Making a bootstrap see the offset charge of a Cooper-pair box with Josephson energy −2 cos φ − 3 sin 2φ − 3 sin 4φ

An island has H = 4(n − g)² + V in units of e²/2C, with V = −2 cos φ − 3 sin 2φ − 3 sin 4φ and offset charge g = 0.5. The phase has period 2π, and n = −i d/dφ counts Cooper pairs, with no cut-off. Bound the ground energy E₀.

Bounds, including those on ε and the shift, are rounded outwards (lower ones down, upper ones up). Gaps and percentages come from the printed numbers.

The charging energy is 4n² − 4n + 1. With u = exp(iφ), n − g has the same commutators as n, so squares alone can't prove more than the ground energy at g = 0. But charges are integers, which makes P = n(n − 1) nonnegative.

The bound that ignores the offset is min ε, where ε is the local energy of any exp F at g = 0. Take
  F = 0.38 cos φ + 0.17 sin 2φ + 0.04 sin 4φ
  ∂F = −0.38 sin φ + 0.34 cos 2φ + 0.16 cos 4φ
  ε = −0.5712 − 0.48 cos φ − 0.5168 sin φ + 0.0712 cos 2φ − 0.28 sin 2φ + 0.2736 sin 3φ − 0.2312 cos 4φ − 0.44 sin 4φ + 0.2432 sin 5φ − 0.2176 cos 6φ − 0.0512 cos 8φ
A sum of squares proves ε ≥ −1.51, so E₀ ≥ −1.51.

Level L imposes ⟨O†O⟩ ≥ 0 on products of up to L of V's exponentials, or up to L − 1 and one charge, and ⟨O†PO⟩ ≥ 0 on products of up to L − 1. The duals are checked exactly. The gap is the distance to the best upper bound, relative to the shift E₀(g) − E₀(0) ≈ 0.267.

L | free moments | lower bound without P | with P | gap | seconds
1 | 22 | −1.27 | −1.27 | 2.5 | 0.03
2 | 68 | −0.885 | −0.632 | 0.061 | 0.5
3 | 116 | −0.8832 | −0.6177 | 0.0075 | 3
4 | 164 | −0.8832 | −0.6174 | 0.0064 | 13
5 | 212 | −0.8832 | −0.6174 | 0.0064 | 31

A trial state with |n| ≤ 30 gives E₀ ≤ −0.6157. At g = 0, the last bound without P and a similar trial state put E₀(0) in [−0.8832, −0.8831], so the shift lies in [0.2657, 0.2675]. At level 2 the heaviest term with P is about 2.2 O†PO, with O ≈ 0.3 + i − 0.1u − 0.1iu + 0.1u⁻¹ − 0.2iu⁻¹, rounded to tenths and without any smaller terms.

kept at level 3 (selected cases) | lower bound | part of the full gain
no P | −0.8832 | 0%
only ⟨P⟩ ≥ 0 | −0.8808 | 0.9%
⟨O†PO⟩ with up to one exponential | −0.6287 | 95.9%
everything | −0.6177 | 100%

The last optimum without P has ⟨n⟩ = g and ⟨n(n − 1)⟩ = −0.023, which no integer charge allows.

As the offset varies:

g | E₀, from level 3 and a trial state
0.1 | [−0.862035, −0.862015]
0.2 | [−0.803284, −0.803256]
0.3 | [−0.722111, −0.722061]
0.4 | [−0.64787, −0.64715]